Raising a lower bound a few operators at a time: the π electrons of cis-difluorodiazene with its N2–N3–F4 angle at 140°

cis-difluorodiazene (F₂N₂, SMILES F/N=N\F, with its heavy atoms numbered from the left), with its N2–N3–F4 angle set to 140°. Bond lengths in Å: N2–N3 1.16. We keep 6 electrons in 4 localized RHF/6-31G orbitals, and freeze the other 26. Filled in the mean field: 1 = p(F4), 2 = p(F1), 3 = π(N2–N3). Empty: 4 = π*(N2–N3).

Let a_p and b_p remove an up and a down electron from orbital p, and E_pq = a_p†a_q + b_p†b_q. Then H = Σ h_pq E_pq + ½ Σ (pq|rs) (E_pq E_rs − δ_qr E_ps) is defined by these rounded integrals, with h_pq = h_qp and (pq|rs) = (qp|rs) = (rs|pq). Any others are set to zero. That can drop small repulsion integrals, apart from their mean field, which we add to h. With that and the rounding, this H is only a model of the active space. Energies are in millihartree.
h11 = −2539, h22 = −2525, h33 = −2343, h44 = −1995, h12 = 6, h13 = −52, h14 = −17, h23 = −54, h24 = 17, h34 = 11
(11|11) = 895, (11|22) = 177, (11|33) = 278, (11|44) = 302, (22|22) = 890, (22|33) = 287, (22|44) = 305, (33|33) = 556, (33|44) = 561, (44|44) = 585
(13|13) = 4, (14|14) = 21, (23|23) = 4, (24|24) = 21, (34|34) = 182
(11|12) = 6, (11|13) = 4, (11|14) = 97, (11|23) = −9, (11|24) = 16, (11|34) = −66, (22|12) = 6, (22|13) = −8, (22|14) = −16, (22|23) = 3, (22|24) = −95, (22|34) = 59, (33|12) = −5, (33|13) = −3, (33|14) = −36, (33|23) = −2, (33|24) = 35, (33|34) = 3, (44|12) = −5, (44|13) = −2, (44|14) = −35, (44|23) = −3, (44|24) = 35
(12|14) = 2, (12|24) = −2, (13|23) = −3, (13|34) = −24, (14|24) = −2, (14|34) = −9, (23|34) = 24, (24|34) = −9

E₀ is the lowest energy of this finite-basis H for 6 electrons with total spin 0. ⟨H⟩ is linear in the moments γ_pq = ⟨E_pq⟩ and Γ(pq|rs) = ⟨E_pq E_rs⟩ − δ_qr γ_ps, the spin-free one- and two-electron reduced density matrices (RDMs). As H is real, we can take the state to be real, with γ_pq = γ_qp and Γ(pq|rs) = Γ(rs|pq) = Γ(qp|sr). Minimizing ⟨H⟩ over all values of the moments that meet a chosen set of necessary conditions is a semidefinite program, and gives a lower bound (the variational 2-RDM method, or bootstrap).

Our operators are the excitations E_pq, the triplet excitations M_pq = √6 b_p†a_q, the singlet pairs S_pq = b_q a_p + b_p a_q, the triplet pairs T_pq = √6 a_q a_p, the hole pairs S† and T†, and c_p = √2 a_p and c†. The square roots only clear fractions. Averaging a state over all directions of its spin leaves γ and Γ unchanged, so we always do so, for trial states too. Then γ and Γ determine the averages of our operators' products. Normal ordering gives
⟨M_pq†M_rs⟩ = 3δ_pr γ_qs − Γ(qp|rs) − 2Γ(qs|rp)
⟨S_pq†S_rs⟩ = Γ(pr|qs) + Γ(ps|qr)
For holes, add 2δ_pq w_rs + 2δ_rs w_pq − δ_ps w_rq − δ_rq w_ps to each Γ(pq|rs), where w = δ − γ.

The N-representability conditions that we impose are:
- Sum rules, two for the number of electrons and one for the total spin: R = Σ γ_pp − 6, R_pq = Σ_r Γ(pq|rr) − 5γ_pq and V_pq = Σ_r Γ(pr|rq) + γ_pq are zero.
- Box bounds: 0 ≤ γ_pp ≤ 2, 0 ≤ Γ(pp|qq) ≤ 4, and any other γ is within ±1 and Γ within ±2.
- ⟨A†A⟩ ≥ 0 for each single operator A above.
- The square O†O has ⟨O†O⟩ ≥ 0 for every real combination O of the operators in a chosen basis, so that their moment matrix ⟨A†B⟩ is positive semidefinite. It has a block for each type of operator, and the constant 1 counts as type E. Complete blocks give the P (S, T), Q (S†, T†) and G (E, M) conditions. With only two holes, Q alone would already be exact.

This H is small enough to diagonalize, so we do that first. To make a trial state, we take the main kets of the exact lowest state, and optimize and round their amplitudes. This trial state, which we don't normalize, gives an upper bound. In its kets, pq creates the singlet pair a_p†b_q† + a_q†b_p†, and pp creates a_p†b_p†.
ψ = 50|11 22 33⟩ − 11|11 22 44⟩ − |11 23 44⟩ − |13 22 44⟩
Its energy is U ≈ −9561.245, and its correlation energy, counted from its first ket, is 40. The orbitals hold 2.00, 2.00, 1.91 and 0.10 electrons, each rounded separately. By the gap we mean U minus the lower bound, and by a gain or loss a rise or fall of the lower bound. We also solve with complete blocks beforehand, and use that bound and E₀ to judge our progress and decide when to stop.

We start with the operators that act only within orbitals {3, 4}:
Block E: 1, E33, E34, E43, E44
Block M: M33, M34, M43, M44
Block S: S33, S34, S44
Block S†: S33†, S34†, S44†
Block T: T34
Block T†: T34†
Block c: c3, c4
Block c†: c3†, c4†
The bound is then −12530.

At each step we look for single operators or small groups that would rule out the current minimizer, and shortlist them, mainly by cheap estimates that use ψ. We try each candidate by solving again, and keep the one that raises the bound most per operator. Those that we show or work through are picked afterwards: the winner, and a sample that favours large gains and violations. Choices are made before rounding, and ties or very near ties are broken arbitrarily. Gains, losses and computed bounds follow from the rounded gaps, so a very small gain or loss shows as zero. Moments, matrix entries, weights and other diagnostics are each rounded from unrounded values, so they can disagree in the last digits, or show as zero when small. Numbers are computed in floating point unless they are called proved. Proved bounds are rounded outwards, and the windows between them come from the printed numbers, as do percentages. By the minimizer we mean the optimal moments, taken near their analytic centre if they aren't unique.

The dual solution is a certificate: it writes ⟨H⟩ as the bound plus nonnegative terms, such as weighted squares. A term's slack is its value in ψ, so the slacks add up to the gap and show where the bound, or ψ, falls short. In a tight certificate, an operator's square can therefore have a large weight only if the operator nearly annihilates ψ. A certificate's split into squares isn't unique, so squares that we quote in different places can come from different splits. In tables, O combines the new operators, and perhaps some already in the basis, so that its square has a negative average at the minimizer.

Step 1. The gap is 2969. We try 50 candidates, and show 10.
Slack in each block or other part of the certificate, leaving out any that rounds to zero: box bounds 2967, single operators 1, M 1.
The off-diagonal moments that lower the minimizer's energy most, relative to ψ, are Γ(11|14) = −2 (0.00 in ψ; coefficient 194 in ⟨H⟩, counting every term with this moment), Γ(22|24) = 2 (0.00 in ψ; coefficient −190 in ⟨H⟩), Γ(11|34) = 2 (0.00 in ψ; coefficient −132 in ⟨H⟩) and Γ(22|34) = −2 (0.00 in ψ; coefficient 118 in ⟨H⟩).
add | O | ⟨O†O⟩ | in ψ | gain
E13 | E13 − E34 | −3.9 | 0.10 | 233
E41 | E44 − 0.7 E41 | −2.8 | 1.1 | 304
M11, M13, M14 | M11 − 0.8 M13 − 0.8 M14 | −32 | <0.1 | 1517
M13 | M13 + M33 | −12 | <0.1 | 339
M14 | M14 + M44 | −12 | <0.1 | 422
M23 | M23 + M33 | −12 | <0.1 | 323
M24 | M24 − M44 | −12 | <0.1 | 417
S12 | S44 − 0.8 S12 | −4.9 | 1.5 | 13
S24 | S24 + S44 | −7.7 | 0.28 | 232
S24† | S24† + S33† | −7.8 | 0.18 | 185
We keep M11, M13 and M14.

Step 2. The gap is 1452. We try 49 candidates, and show 8.
Off the diagonal, the energy is lowered most by Γ(22|24) = 2 (0.00 in ψ; coefficient −190 in ⟨H⟩), Γ(24|33) = −2 (0.00 in ψ; coefficient 70 in ⟨H⟩) and Γ(24|44) = −2 (0.00 in ψ; coefficient 70 in ⟨H⟩).
The minimizer has Γ(14|24) = 2 (0.00 in ψ; coefficient −4 in ⟨H⟩) and Γ(24|34) = 2 (0.04 in ψ; coefficient −18 in ⟨H⟩). For A = M14, B = M34 and C = M42,
⟨A†A⟩ = 3γ44 − 2Γ(11|44) − Γ(14|41) = 0.00
⟨A†B⟩ = −2Γ(13|44) − Γ(14|43) = −0.02, ⟨B†B⟩ = 3γ44 − 2Γ(33|44) − Γ(34|43) = 0.26
⟨A†C⟩ = −3Γ(14|24) = −6, ⟨B†C⟩ = −3Γ(24|34) = −6, ⟨C†C⟩ = 3γ22 − 2Γ(22|44) − Γ(24|42) = 5.74
So O = A + B + C has ⟨O†O⟩ = −18, against 5.7 in ψ.
Adding M42 would constrain Γ(24|33), Γ(12|41), Γ(11|24), Γ(23|44) and 3 more, whose box-bound terms have slack 134 + 88 + 58 + 48 + 82 = 410. It gains 543.
Other candidates:
add | O | ⟨O†O⟩ | in ψ | gain
E21 | E21 − E44 | −3.8 | 0.19 | 102
E42 | E44 + 0.7 E42 | −2.8 | 1.1 | 284
M21 | M21 + M33 | −12 | <0.1 | 110
M23 | M23 + M33 | −12 | <0.1 | 350
M24 | M24 − M44 | −12 | <0.1 | 880
S24 | S24 + S44 | −7.7 | 0.28 | 231
S24† | S24† + S33† | −7.8 | 0.18 | 185
We keep M24, which moves an electron from π*(N2–N3) to p(F1) and flips its spin. To see why M24 and M43 go together, note that M24|11 23 44⟩ = M43|11 22 33⟩. These kets have amplitudes −1 and 50 in ψ, so they cancel in M24 + 0.02 M43. Its square averages to 0 in ψ, against 0.0023 for M24 alone. The new certificate has M24 in the square of M24 − 0.34 M33 − 0.3 M44 + 0.02 M43 + …, with weight 147, and its cross terms with M24 supply all of the coefficient −18 of Γ(24|34) in ⟨H⟩.

Step 3. The gap is 572. We try 45 candidates.
Slack by part: box bounds 571, M 1.
Terms with most slack, taking at most one from each block: 48(2 + Γ(23|43)) has 96; 40(2 − Γ(13|22)) has 79; 32(2 − Γ(11|23)) has 63.
Off the diagonal, the energy is lowered most by Γ(24|33) = −2 (0.00 in ψ; coefficient 70 in ⟨H⟩), γ23 = 1 (0.01 in ψ; coefficient −108 in ⟨H⟩), Γ(23|43) = −2 (0.00 in ψ; coefficient 48 in ⟨H⟩) and Γ(11|14) = −0.48 (0.00 in ψ; coefficient 194 in ⟨H⟩).
As a check, we then solve for each operator not yet in block E, with these gains: E11 → 0; E12 → 72; E13 → 80; E14 → 21; E21 → 72; E22 → 0; E23 → 179; E24 → 42; E31 → 88; E32 → 165; E41 → 17; E42 → 21.
And for each not yet in block M: M12 → 120; M21 → 104; M22 → 0; M23 → 182; M31 → 107; M32 → 148; M41 → 64; M42 → 57.
And for each not yet in block S: S11 → 47; S12 → 13; S13 → 0; S14 → 0; S22 → 47; S23 → 30; S24 → 100.
And for each not yet in block S†: S11† → 50; S12† → 20; S13† → 100; S14† → 100; S22† → 50; S23† → 39; S24† → 113.
And for each not yet in block T: T12 → 0; T13 → 0; T14 → 0; T23 → 13; T24 → 10.
And for each not yet in block T†: T12† → 0; T13† → 20; T14† → 79; T23† → 28; T24† → 8.
The best of these is also the best of our candidates. We keep M23, which moves an electron from π(N2–N3) to p(F1) and flips its spin. Since M23 puts an electron into the nearly full p(F1), it nearly annihilates ψ, and its square averages to about 0 there. The new certificate has M23 in the square of M23 − 0.48 M24 − 0.09 M34 − 0.04 M11 + …, with weight 87, and its cross terms with M23 supply all of the coefficient 48 of Γ(23|43) in ⟨H⟩.

Step 4. The gap is 390. We try 44 candidates, and show 10.
Terms with most slack: 43(2 − Γ(11|23)) has 86; 40(2 − Γ(13|22)) has 79; 21(2 + Γ(14|14)) has 42.
(a) The minimizer has Γ(13|13) = −2 (0.00 in ψ; coefficient 4 in ⟨H⟩), γ11 = 2.00, γ33 = 1.91, Γ(11|33) = 3.82 and Γ(13|31) = −1.91. For O = M13 − M31,
⟨O†O⟩ = [3γ33 − 2Γ(11|33) − Γ(13|31)] + [3γ11 − 2Γ(11|33) − Γ(13|31)] + 6Γ(13|13) = 0.00 + 0.27 − 12.00 = −11.73, against 0.3 in ψ.
Adding M31 would constrain Γ(13|23) and Γ(13|13), whose box-bound terms have slack 12 + 8 = 20. It gains 120.
(b) The minimizer has Γ(12|42) = 2 (0.00 in ψ; coefficient −4 in ⟨H⟩), γ22 = 2.00, γ44 = 0.09, Γ(11|22) = 3.99, Γ(12|21) = −1.99, Γ(22|44) = 0.18 and Γ(24|42) = −0.09. For O = M12 + M24,
⟨O†O⟩ = [3γ22 − 2Γ(11|22) − Γ(12|21)] + [3γ44 − 2Γ(22|44) − Γ(24|42)] − 6Γ(12|42) = 0.01 + 0.00 − 12.00 = −11.99, against less than 0.1 in ψ.
Adding M12 would constrain Γ(11|23), Γ(13|32), Γ(11|24), γ12 and 2 more, whose box-bound terms have slack 86 + 18 + 18 + 16 + 22 = 160. It gains 159.
(c) The minimizer has Γ(14|14) = −2 (0.00 in ψ; coefficient 21 in ⟨H⟩), Γ(11|11) = 2.00 and Γ(44|44) = 0.09. For O = S44 + 0.6 S11,
⟨O†O⟩ = 2Γ(44|44) + 0.72Γ(11|11) + 2.4Γ(14|14) = 0.18 + 1.44 − 4.80 = −3.18, against 1.6 in ψ.
Adding S11 would constrain Γ(14|14) and Γ(13|13), whose box-bound terms have slack 42 + 8 = 50. It gains 47.
Gains from other candidates: E13 → 79; E14, E24 and E42 → 112; E32 → 91; M21 → 155; S11† → 49; S13† → 100; c1† → 88.
We keep M12, which moves an electron from p(F1) to p(F4) and flips its spin. Since M12 puts an electron into the nearly full p(F4), it nearly annihilates ψ, and its square averages to only 0.0023 there. The new certificate has M12 in the square of M12 + 0.44 M13 + 0.09 M14 + 0.07 M33 + …, with weight 66, and its cross terms with M12 supply −8.7 of the coefficient −10 of Γ(12|33) in ⟨H⟩.

Step 5. The gap is 230.7. We try 37 candidates, and show 8.
Terms with most slack: 40(2 − Γ(13|22)) has 79; 21(2 + Γ(14|14)) has 42.
(a) The minimizer has Γ(23|23) = −2 (0.00 in ψ; coefficient 4 in ⟨H⟩), γ22 = 1.99, γ33 = 1.90, Γ(22|22) = 1.98 and Γ(33|33) = 1.90. For O = S22† + S33†,
⟨O†O⟩ = [4 − 4γ22 + 2Γ(22|22)] + [4 − 4γ33 + 2Γ(33|33)] + 4Γ(23|23) = 0.00 + 0.20 − 8.00 = −7.80, against 0.18 in ψ.
Adding S22† would constrain Γ(24|24) and Γ(23|23), whose box-bound terms have slack 42 + 8 = 50. It gains 49.6.
(b) The minimizer has Γ(13|23) = 2 (0.00 in ψ; coefficient −6 in ⟨H⟩), γ11 = 1.99, Γ(11|33) = 3.78, Γ(13|31) = −1.89, Γ(22|33) = 3.79 and Γ(23|32) = −1.89. For O = M23 + M31,
⟨O†O⟩ = [3γ33 − 2Γ(22|33) − Γ(23|32)] + [3γ11 − 2Γ(11|33) − Γ(13|31)] − 6Γ(13|23) = 0.01 + 0.30 − 12.00 = −11.69, against 0.3 in ψ.
Adding M31 would constrain Γ(13|23) and Γ(13|13), whose box-bound terms have slack 12 + 8 = 20. It gains 118.7.
(c) For O = M23 − M32,
⟨O†O⟩ = [3γ33 − 2Γ(22|33) − Γ(23|32)] + [3γ22 − 2Γ(22|33) − Γ(23|32)] + 6Γ(23|23) = 0.01 + 0.28 − 12.00 = −11.71, against 0.3 in ψ.
Adding M32 would constrain Γ(13|22), Γ(13|23) and Γ(23|23), whose box-bound terms have slack 79 + 12 + 8 = 99. It gains 100.9.
Gains from other candidates: M41 → 67.0; S22 → 42.7; S13† → 100.1; S14† → 99.4; T13† → 20.8.
We keep M31, which moves an electron from p(F4) to π(N2–N3) and flips its spin.

Step 6. The gap is 112.0. We try 35 candidates, and show 11.
Slack by part: box bounds 108, M 4.
Terms with most slack: 21(2 + Γ(14|14)) has 42; 21(2 + Γ(24|24)) has 42.
(a) The minimizer has Γ(14|14) = −2 (0.00 in ψ; coefficient 21 in ⟨H⟩) and Γ(14|24) = 2 (0.00 in ψ; coefficient −4 in ⟨H⟩). For A = M14, B = M24 and C = M41,
⟨A†A⟩ = 3γ44 − 2Γ(11|44) − Γ(14|41) = 0.05
⟨A†B⟩ = −2Γ(12|44) − Γ(14|42) = 0.02, ⟨B†B⟩ = 3γ44 − 2Γ(22|44) − Γ(24|42) = 0.05
⟨A†C⟩ = −3Γ(14|14) = 6, ⟨B†C⟩ = −3Γ(14|24) = −6, ⟨C†C⟩ = 3γ11 − 2Γ(11|44) − Γ(14|41) = 5.56
So O = A − B − C has ⟨O†O⟩ = −18, against 5.7 in ψ.
Adding M41 would constrain Γ(14|14), Γ(12|14) and Γ(14|24), whose box-bound terms have slack 42 + 8 + 8 = 58. It gains 56.9.
(b) The minimizer has Γ(24|24) = −2 (0.00 in ψ; coefficient 21 in ⟨H⟩), γ22 = 1.98, γ44 = 0.15, Γ(22|44) = 0.26 and Γ(24|42) = −0.13. For O = M24 − 0.6 M42,
⟨O†O⟩ = [3γ44 − 2Γ(22|44) − Γ(24|42)] + 0.36[3γ22 − 2Γ(22|44) − Γ(24|42)] + 3.6Γ(24|24) = 0.06 + 2.00 − 7.20 = −5.14, against 2.1 in ψ.
Adding M42 would constrain Γ(24|24) and Γ(14|24), whose box-bound terms have slack 42 + 8 = 50. It gains 50.7.
Gains from other candidates: E14, E21 and E41 → 47.8; E14 and E41 → 39.7; M21 → 11.0; M32 → 10.9; S11 → 34.5; S12 → 7.2; S22 → 41.8; S12† → 8.4; S22† → 49.6.
We keep M41, which moves an electron from p(F4) to π*(N2–N3) and flips its spin.

Step 7. The gap is 55.1. We try 31 candidates, and show 8.
Slack by part: box bounds 50, M 5.
(a) The minimizer has Γ(24|24) = −2 (0.00 in ψ; coefficient 21 in ⟨H⟩), γ22 = 1.98, γ44 = 0.15, Γ(22|44) = 0.27 and Γ(24|42) = −0.13. For O = M24 − 0.6 M42,
⟨O†O⟩ = [3γ44 − 2Γ(22|44) − Γ(24|42)] + 0.36[3γ22 − 2Γ(22|44) − Γ(24|42)] + 3.6Γ(24|24) = 0.04 + 1.99 − 7.20 = −5.17, against 2.1 in ψ.
Adding M42 would constrain Γ(24|24), whose box-bound term has slack 42. It gains 42.6.
(b) The minimizer has Γ(23|23) = −2 (0.00 in ψ; coefficient 4 in ⟨H⟩), γ33 = 1.89, Γ(22|33) = 3.74 and Γ(23|32) = −1.87. For O = M23 − M32,
⟨O†O⟩ = [3γ33 − 2Γ(22|33) − Γ(23|32)] + [3γ22 − 2Γ(22|33) − Γ(23|32)] + 6Γ(23|23) = 0.06 + 0.33 − 12.00 = −11.61, against 0.3 in ψ.
Adding M32 would constrain Γ(23|23), whose box-bound term has slack 8. It gains 11.4.
Gains from other candidates: E23 and E32 → 9.8; E24 and E42 → 39.9; S22 → 41.2; S22† → 49.5; T12† and T23† → 2.0; T14† → 2.0.
We keep S22†, which puts a singlet pair into p(F1). The new certificate has S22† in the square of S22† + 0.025 S44† + …, with weight 214, and its cross terms with S22† supply all of the coefficient 21 of Γ(24|24) in ⟨H⟩.

If a square averages to −v at the minimizer, forcing it up to zero should raise the bound by about kv²/2, where k is its stiffness. A new operator often gains more than that, since it allows other squares too. One extra solve gives the stiffness of every square: 1/k = gᵀ(∇²Φ)⁻¹g, where g is the gradient of that average with respect to the independent moments, and Φ = −μ Σ log det is the interior-point solver's barrier, summed over the blocks and scalar inequalities, at the central path's point with μ = gap/200. These estimates can be a poor guide, so we leave them out at steps where box bounds account for much of the gap, and out of a step's table, or its set of worked examples, if that has an estimate far above the gap.

Step 8. The gap is 5.59. We try 29 candidates, and show 9.
The minimizer has Γ(13|22) = 0.12 (0.02 in ψ; coefficient −16 in ⟨H⟩) and Γ(11|23) = 0.14 (0.02 in ψ; coefficient −18 in ⟨H⟩). For A = M21, B = M23 and C = M31,
⟨A†A⟩ = 3γ11 − 2Γ(11|22) − Γ(12|21) = 0.01
⟨A†B⟩ = 3γ13 − Γ(12|23) − 2Γ(13|22) = −0.08, ⟨B†B⟩ = 3γ33 − 2Γ(22|33) − Γ(23|32) = 0.05
⟨A†C⟩ = −2Γ(11|23) − Γ(12|31) = −0.18, ⟨B†C⟩ = −3Γ(13|23) = −0.08, ⟨C†C⟩ = 3γ11 − 2Γ(11|33) − Γ(13|31) = 0.32
So O = A + 0.6B + 0.5C has ⟨O†O⟩ = −0.22, against 0.047 in ψ.
Adding M21 would give the enlarged matrix the lowest eigenvalue −0.19, whose eigenvector's square has stiffness 1.3, which suggests a gain of 0.02. It gains 3.57.
Other candidates:
add | lowest eigenvector of the enlarged matrix | eigenvalue −v | eigenvector's square in ψ | k | kv²/2 | gain
E11, E13, E22 | 0.6 E22 + 0.5 E34 − 0.5 E13 − 0.4 E11 + … | −0.085 | 0.0019 | 310 | 1.1 | 2.81
E14 | 0.6 E14 − 0.4 E34 − 0.3 E33 + 0.6 + … | −0.0056 | 0.0015 | 8100 | 0.13 | 0.19
E23 | 0.7 E23 + 0.3 E33 + 0.2 E34 − 0.6 + … | −0.020 | 0.0061 | 5400 | 1.1 | 1.95
M32 | 0.6 M12 − 0.5 M33 + 0.5 M32 + 0.3 M13 + … | −0.13 | 0.039 | 160 | 1.4 | 4.02
S12† | 0.7 S33† − 0.6 S12† + 0.2 S22† + 0.2 S44† + … | −0.044 | 0.0012 | 460 | 0.45 | 0.92
S13† | 0.7 S13† + 0.6 S33† − 0.3 S34† + 0.2 S22† + … | −0.054 | 0.0034 | 1100 | 1.6 | 2.57
T12†, T23† | 0.7 T12† + 0.7 T23† + 0.2 T34† | −0.13 | 0 | 76 | 0.64 | 1.97
T14† | 0.7 T14† + 0.7 T34† | −0.12 | 0 | 150 | 1.1 | 1.96
We keep M32, which moves an electron from p(F1) to π(N2–N3) and flips its spin.

Step 9. The gap is 1.566. We try 26 candidates, and show 10.
(a) The minimizer has Γ(24|34) = 0.07 (0.04 in ψ; coefficient −18 in ⟨H⟩) and Γ(33|44) = 0.017 (0.003 in ψ). For A = M34, B = M24, C = M43 and D = M42,
⟨A†A⟩ = 3γ44 − 2Γ(33|44) − Γ(34|43) = 0.284
⟨A†B⟩ = −2Γ(23|44) − Γ(24|43) = −0.0415, ⟨B†B⟩ = 3γ44 − 2Γ(22|44) − Γ(24|42) = 0.014
⟨A†C⟩ = −3Γ(34|34) = 1.248, ⟨B†C⟩ = −3Γ(24|34) = −0.220, ⟨C†C⟩ = 3γ33 − 2Γ(33|44) − Γ(34|43) = 5.69
⟨A†D⟩ = −3Γ(24|34) = −0.22, ⟨B†D⟩ = −3Γ(24|24) = 0.09, ⟨C†D⟩ = 3γ23 − 2Γ(23|44) − Γ(24|43) = 0.00, ⟨D†D⟩ = 3γ22 − 2Γ(22|44) − Γ(24|42) = 5.69
So O = A − 0.9B − 0.26C + 0.05D has ⟨O†O⟩ = −0.013, against 0.010 in ψ.
Adding M42 would give eigenvalue −0.010 and stiffness 4500, so we expect 0.23. It gains 0.474.
(b) The minimizer has Γ(14|14) = −0.052 (0.00 in ψ; coefficient 21 in ⟨H⟩), Γ(13|13) = −0.008 (0.000 in ψ; coefficient 4 in ⟨H⟩), γ11 = 1.996, γ33 = 1.905, γ44 = 0.10, Γ(11|11) = 1.992, Γ(33|33) = 1.902, Γ(34|34) = −0.416 and Γ(44|44) = 0.10. For O = S11† + 0.9 S33† + 0.2 S44†,
⟨O†O⟩ = [4 − 4γ11 + 2Γ(11|11)] + 0.81[4 − 4γ33 + 2Γ(33|33)] + 0.04[4 − 4γ44 + 2Γ(44|44)] + 3.6Γ(13|13) + 0.8Γ(14|14) + 0.72Γ(34|34) = 0.000 + 0.149 + 0.152 − 0.029 − 0.042 − 0.300 = −0.070, against less than 0.0001 in ψ.
Adding S11† would give eigenvalue −0.044 and stiffness 0.77, so we expect 0.001. It gains 0.443.
Gains from other candidates: E22 → 0.136; E23 and E24 → 0.259; M21 → 0.164; S12† → 0.201; S23† → 0.403; S24† → 0.160; T12†, T13† and T24† → 0.204; T14† → 0.192.
We keep M42, which moves an electron from p(F1) to π*(N2–N3) and flips its spin.

Step 10. The gap is 1.092. We try 23 candidates, and show 10.
Slack by part: M 0.92, S† 0.17.
Terms with most slack: the square of M14 − 0.31 M11 + 0.26 M13 + 0.17 M12 + … with weight 131 has 0.62; the square of S22† + 0.04 S34† − 0.03 S33† + … with weight 313 has 0.17.
(a) The minimizer has Γ(14|14) = −0.052 (0.00 in ψ; coefficient 21 in ⟨H⟩), Γ(13|13) = −0.006 (0.000 in ψ; coefficient 4 in ⟨H⟩), γ11 = 1.997, γ33 = 1.906, γ44 = 0.10, Γ(11|11) = 1.994, Γ(33|33) = 1.903, Γ(34|34) = −0.415 and Γ(44|44) = 0.10. For O = S11† + 0.9 S33† + 0.2 S44†,
⟨O†O⟩ = [4 − 4γ11 + 2Γ(11|11)] + 0.81[4 − 4γ33 + 2Γ(33|33)] + 0.04[4 − 4γ44 + 2Γ(44|44)] + 3.6Γ(13|13) + 0.8Γ(14|14) + 0.72Γ(34|34) = 0.000 + 0.147 + 0.152 − 0.022 − 0.042 − 0.299 = −0.064, against less than 0.0001 in ψ.
Adding S11† would give eigenvalue −0.038 and stiffness 0.70, so we expect 0.001. It gains 0.429.
(b) The minimizer has Γ(12|14) = −0.006 (0.000 in ψ; coefficient 4 in ⟨H⟩). For A = M21 and B = M14,
⟨A†A⟩ = 3γ11 − 2Γ(11|22) − Γ(12|21) = 0.004
⟨A†B⟩ = −3Γ(12|14) = 0.019, ⟨B†B⟩ = 3γ44 − 2Γ(11|44) − Γ(14|41) = 0.009
So O = A − 0.9B has ⟨O†O⟩ = −0.023, against 0.0041 in ψ.
Adding M21 would give eigenvalue −0.026 and stiffness 2.1, so we expect 0.001. It gains 0.128.
(c) The minimizer has γ13 = 0.0113 (0.0084 in ψ; coefficient −104 in ⟨H⟩). For A = S33†, B = S13† and C = S44†,
⟨A†A⟩ = 4 − 4γ33 + 2Γ(33|33) = 0.181
⟨A†B⟩ = −2γ13 + 2Γ(13|33) = −0.0230, ⟨B†B⟩ = 2 − γ11 − γ33 + Γ(11|33) + Γ(13|31) = 0.004
⟨A†C⟩ = 2Γ(34|34) = −0.830, ⟨B†C⟩ = 2Γ(14|34) = 0.074, ⟨C†C⟩ = 4 − 4γ44 + 2Γ(44|44) = 3.80
So O = A + 0.9B + 0.2C has ⟨O†O⟩ = −0.011, against less than 0.0001 in ψ.
Adding S13† would give eigenvalue −0.0073 and stiffness 6700, so we expect 0.18. It gains 0.236.
Gains from other candidates: E13 → 0.042; E21 → 0.002; S12† → 0.104; T12† → 0.018; T13† and T24† → 0.112; T14† → 0.151; T23† → 0.036.
We keep S11†, which puts a singlet pair into p(F4). The new certificate has S11† in the square of S11† + 0.018 S44† + …, with weight 234, and its cross terms with S11† supply 17 of the coefficient 21 of Γ(14|14) in ⟨H⟩.

With 12 operators added, the bound is −9561.908 and the gap is 0.663. We stop here, because little is left to gain in this way.

To judge what completing one block would gain, we can add up kv²/2 over the negative eigenvectors that it would have at the last minimizer:
block | lowest eigenvalue | Σ kv²/2 | gain
E | −0.022 | 0.040 | 0.098
M | −0.040 | 0.028 | 0.093
S | 0.0007 | 0 | 0.000
S† | −0.023 | 0.067 | 0.108
T | 0.0021 | 0 | 0.000
T† | −0.028 | 0.024 | 0.105
Completing every block, which gives all of P, Q and G, would leave a gap of 0.555. Adding the T1 and T2 conditions as well, ⟨O†O + OO†⟩ ≥ 0 for every cubic O, would leave 0.555.

To see which of the first 9 choices still matter, we take each out of the final basis in turn:
operators | gain when added | loss if removed now
M11, M13, M14 | 1517 | 1104
M24 | 880 | 183.4
M23 | 182 | 9.65
M12 | 159 | 22.71
M31 | 118.7 | 1.847
M41 | 56.9 | 8.40
S22† | 49.5 | 0.543
M32 | 4.02 | 1.065
M42 | 0.474 | 0.460

Call an orbital full if it holds over 1.5 electrons in ψ, empty if under 0.5, and otherwise half-full. This is what the bound loses when a whole class of operators is taken out of the basis, leaving aside the constant and any linear operators:
block | takes electrons from | puts them into | operators | loss
E | full | full | 1 | 0.000
E | empty | full | 1 | 0.000
E | full | empty | 1 | 0.000
E | empty | empty | 1 | 0.000
M | full | full | 7 | 2348
M | empty | full | 3 | 719
M | full | empty | 3 | 100.9
M | empty | empty | 1 | 576
S | full, full | – | 1 | 0.000
S | empty, full | – | 1 | 0.000
S | empty, empty | – | 1 | 0.000
S† | – | full, full | 3 | 1.698
S† | – | empty, full | 1 | 0.146
S† | – | empty, empty | 1 | 1.024
T | empty, full | – | 1 | 0.000
T† | – | empty, full | 1 | 0.000

For a proof in whole numbers, we take the conditions that we chose, and leave out operators or split blocks wherever that loses little. We then search for whole numbers near their sum-of-squares certificate for 400⟨H⟩, by lattice reduction and simulated annealing, having found nothing good enough for 20⟨H⟩, 40⟨H⟩ or 100⟨H⟩. Each Gram matrix Z below is given by its lower triangle. It is positive semidefinite, since in Gaussian elimination every pivot is positive, and so Σ Z_AB ⟨A†B⟩ ≥ 0.

M11: 53403
M33: 29444 52091
M34: −20231 −37722 42972
M23: −1492 5819 −2359 42192
M24: −20757 −23751 3648 −23449 37392
M44: 29844 34281 −23342 2012 −16954 36556
M12: 0 1558 0 0 267 1291 27991
M13: −528 5042 3889 −22 −73 3982 6217 24481
M14: −15048 4132 312 −65 423 2878 6003 9884 17708
M43: 3565 7676 −9216 −112 169 4708 0 −617 303 2009
M32: −3125 −5152 3981 1620 1417 −3429 2918 400 151 −841 971
M31: 1846 −2791 3040 0 −132 −782 0 910 −1382 −689 331 593
M42: −312 −651 1031 213 −344 −379 24 132 63 −231 84 73 30
M41: −261 −931 897 −151 204 −587 −267 −86 −278 −194 65 84 19 25
Pivots: 53403, 35857, 15623, 40665, 3839, 10359, 27187, 6269, 542, 0.01, 0.32, 0.51, 0.01, 0.01

S11†: 101211
S34†: −2202 92624
S22†: 0 2445 80005
S33†: 1765 −21222 2830 19787
S44†: 1683 −4704 1584 4376 996
Pivots: 101211, 92576, 79940, 14765, 0.002

Sum rules: −471918 R + 72948 R11 + 350 R12 + 5272 R13 − 12704 R14 + 53838 R22 + 8434 R23 − 5328 R24 + 147288 R33 − 46260 R34 + 143006 R44 + 63839 V11 + 4450 V12 + 5836 V13 − 1550 V14 − 35848 V22 − 6034 V23 − 70670 V24 + 80611 V33 − 46728 V34 + 81670 V44
Subtract the averages of all these from 400⟨H⟩. For example, these coefficients of 400⟨H⟩ split as follows:
Γ(13|31): 1600 = −142850 (M) + 144450 (sum rules)
Γ(14|41): 8400 = −137109 (M) + 145509 (sum rules)
Γ(23|32): 1600 = −43163 (M) + 44763 (sum rules)
Γ(24|42): 8400 = −37422 (M) + 45822 (sum rules)
Γ(34|34): 72800 = 55296 (M) + 17504 (S†)
The remainder is −3824752 + 2γ13 − 2γ34 + 2γ44 − 4Γ(11|22) + 2Γ(11|24) − 2Γ(12|14) − 2Γ(12|24) + 2Γ(12|33) + 2Γ(12|42) − 2Γ(13|33) + 2Γ(14|24) − 2Γ(14|33) − 2Γ(14|42) − 2Γ(22|24) + 2Γ(23|33) − 2Γ(23|42) + 6Γ(33|44), which by the box bounds is at least −3824820.
So E₀ ≥ −3824820/400. The computed bound was −9561.908, so this shorter proof gives up 0.142.

With the trial state, we have proved −9562.050 ≤ E₀ ≤ −9561.244, a window of 0.806, or 2.0% of ψ's correlation energy. Our earlier diagonalization gave E₀ ≈ −9561.800, so the lower bound is off by 0.250 and the upper by 0.556.